Moment hierarchy for the spin-1/2 XXZ model on the pendant-spin NbO net, J = (1, 1), Δ = 2

Spins 1/2 with Pauli matrices X, Y, Z sit on the infinite NbO net with one extra site hanging from every site. Its 3D cell has six sites (A1 to A3, B1 to B3), and A2(−1,−1,0) is A2 shifted by (−1,−1,0) cells. Each cell's nine bonds form two symmetry classes:
class 1, J₁ = 1: A1–A2, A1–A2(−1,−1,0), A1–A3(−1,0,0), A1–A3(0,0,1), A2–A3, A2–A3(0,1,1) (making a connected net)
class 2, J₂ = 1: A1–B1, A2–B2, A3–B3 (to the pendant sites, making dimers)
H = Σ J (XᵢXⱼ + YᵢYⱼ + Δ ZᵢZⱼ) counts each bond once, with Δ = 2. Bound the ground-state energy per site, e.

Bounds and proved ranges are rounded outwards (lower ends down, upper ends up). Gaps and percentages come from the printed numbers.

Let t₁, t₂ be the means of ⟨XX + YY⟩ over each class and z₁, z₂ those of ⟨ZZ⟩ over each class. Then e = t₁ + 0.5 t₂ + 2z₁ + z₂. Averaged over spin rotations about z, a bond has ⟨XX⟩ = ⟨YY⟩ = t/2. One bond splits into blocks with ZZ = −1 and 1, with levels −4, 0, 2. Term by term, e ≥ −(3/2) × 4 = −6.0000.

Any state bounds e from above. These repeat a unit along the given cell vectors, perhaps with commuting or disjoint gates on top, so that interval arithmetic can evaluate them on the infinite lattice.
optimized unit | repeated by | e ≤
twelve unentangled spins | (1,1,0) (1,0,1) (0,1,1) | −3 + 10⁻⁶
twelve spins with 18 commuting gates exp(−iθSᶻSᶻ), one a bond, in local axes | (1,1,0) (1,0,1) (0,1,1) | −3.2405
two 12-site clusters | (2,2,0) (1,0,1) (0,1,1) | −3.1861
one 12-site cluster joined by two 4-site gates | (1,1,0) (1,0,1) (0,1,1) | −3.2259

The matrix ⟨P†Q⟩ over any list of operators is positive semidefinite in every state. A ground state averaged over symmetries keeps its energy, so entries can be equated under translations and 48 point operations, and many vanish or coincide by spin symmetries and time reversal. Optimizing over the remaining entries, or moments, is a semidefinite program, whose dual certificate is verified in interval arithmetic. Lists are centred on A1 and B1, with 1 included, and reach is the sum of an operator's sites' distances from the centre, in bonds. For example, with A1, A2, B1, A3(−1,0,0) as sites 0 to 3, the matrix's real part includes
P \ Q | X₀ | X₁ | X₂ | iZ₀Y₂ | iZ₀Y₃
X₀ | 1 | (1/2)t₁ | (1/2)t₂ | (1/2)t₂ | (1/2)t₁
X₁ | (1/2)t₁ | 1 | ⟨X₁X₂⟩ | 0 | 0
X₂ | (1/2)t₂ | ⟨X₁X₂⟩ | 1 | −z₂ | 0
iZ₀Y₂ | (1/2)t₂ | 0 | −z₂ | 1 | ⟨X₁X₂⟩
iZ₀Y₃ | (1/2)t₁ | 0 | 0 | ⟨X₁X₂⟩ | 1

rung | operators added (how many at each centre) | moments | e ≥ | relative gap to −3.2405 | uncertified t₁, t₂, z₁, z₂ | seconds
1 | X, Y, Z to reach 1 (18+6); H's own bond strings to reach 1 (15+3) | 10 | −3.4595 | 6.8% | −0.46, −0.94, −0.81, −0.91 | <0.1
2 | X, Y, Z to reach 3 (186+66); H's own bond strings to reach 3 (63+15) | 215 | −3.4595 | 6.8% | −0.46, −0.94, −0.81, −0.91 | 0.2
3 | other Pauli strings on bonds to reach 3 (126+30) | 323 | −3.2712 | 0.95% | −0.27, −0.56, −0.88, −0.96 | 0.4
4 | products of spins two steps apart to reach 2 (234+36) | 824 | −3.2636 | 0.71% | −0.26, −0.55, −0.88, −0.96 | 1
5 | three-spin products to reach 2 (270+0) | 1073 | −3.2559 | 0.48% | −0.25, −0.54, −0.89, −0.96 | 2
6 | X, Y, Z to reach 4 (420+186); H's own bond strings to reach 5 (207+63); other Pauli strings on bonds to reach 5 (414+126); three-spin products to reach 3 (702+108) | 4065 | −3.2505 | 0.31% | −0.24, −0.52, −0.89, −0.97 | 47
Three-spin products live on connected triples.

Starting from rung 5's −3.2559, each group of operators is either dropped or extended by one shell, and the extensions' gains were used to choose rung 6:
operators | e ≥ if dropped | next reach (how many) | moments | e ≥ if extended
X, Y, Z | −3.2606 | 4 (420+186) | 2018 | −3.2546
H's own bond strings | −3.2564 | 5 (207+63) | 1694 | −3.2535
other Pauli strings on bonds | −3.2624 | 5 (414+126) | 1807 | −3.2520
products of spins two steps apart | −3.2587 | not run | – | –
three-spin products | −3.2636 | 3 (702+108) | 1501 | −3.2516
Dropping three-spin products costs most, 0.0077 or 50% of that rung's gap. Of the extensions that were run, that of three-spin products gains most, 0.0043 or 28% of that rung's gap.

Rung 6 raises the −6.0000 found by hand to −3.2505, with a separate certificate that isn't printed. So −3.2505 ≤ e ≤ −3.2405, which is 0.2405 to 0.2505 below the unentangled state's −3. Quantum Monte Carlo on 1296 sites at temperature 1/10 gives an uncertified −3.2471 ± 0.0004. Minimizing and maximizing a mean under rung 5 and e ≤ −3.2405 bounds it too.
symmetry-averaged mean | rung 6, uncertified | best trial state | proved range
t₁ | −0.244 | −0.224 | −0.339 to −0.163
t₂ | −0.515 | −0.477 | −0.723 to −0.352
z₁ | −0.890 | −0.903 | not run
z₂ | −0.968 | −0.972 | −0.986 to −0.930
XX on A1–A3 (2 steps) | 0.010 | not run | −0.009 to 0.038
XX on A1–B2 (2 steps) | 0.019 | not run | 0.003 to 0.048
XX on A1–A1(1,0,0) (3 steps) | −0.005 | not run | −0.058 to 0.046
XX on A1–B3 (3 steps) | −0.007 | not run | not run
XX on A1–A1(0,1,1) (4 steps) | 0.005 | not run | not run

At other values of Δ, rung 5 and a state with commuting gates, its repeating unit and angles chosen afresh for each row, give these bounds, beside the rung's uncertified means:
Δ | e ≥ | e ≤ | relative gap | t₁ | t₂ | z₁ | z₂ | XX on A1–A3
0.5 | −1.8201 | −1.7590 | 3.5% | −0.96 | −1.34 | −0.17 | −0.39 | 0.38
1 | −2.0480 | −1.9349 | 5.8% | −0.73 | −1.28 | −0.36 | −0.64 | 0.22
1.5 | −2.5943 | −2.5617 | 1.3% | −0.34 | −0.73 | −0.80 | −0.93 | 0.03
2.5 | −3.9534 | −3.9450 | 0.21% | −0.20 | −0.42 | −0.93 | −0.98 | 0.01
3 | −4.6688 | −4.6637 | 0.11% | −0.17 | −0.35 | −0.95 | −0.99 | 0.004
4 | −6.1261 | −6.1237 | 0.039% | −0.13 | −0.26 | −0.97 | −0.99 | 0.002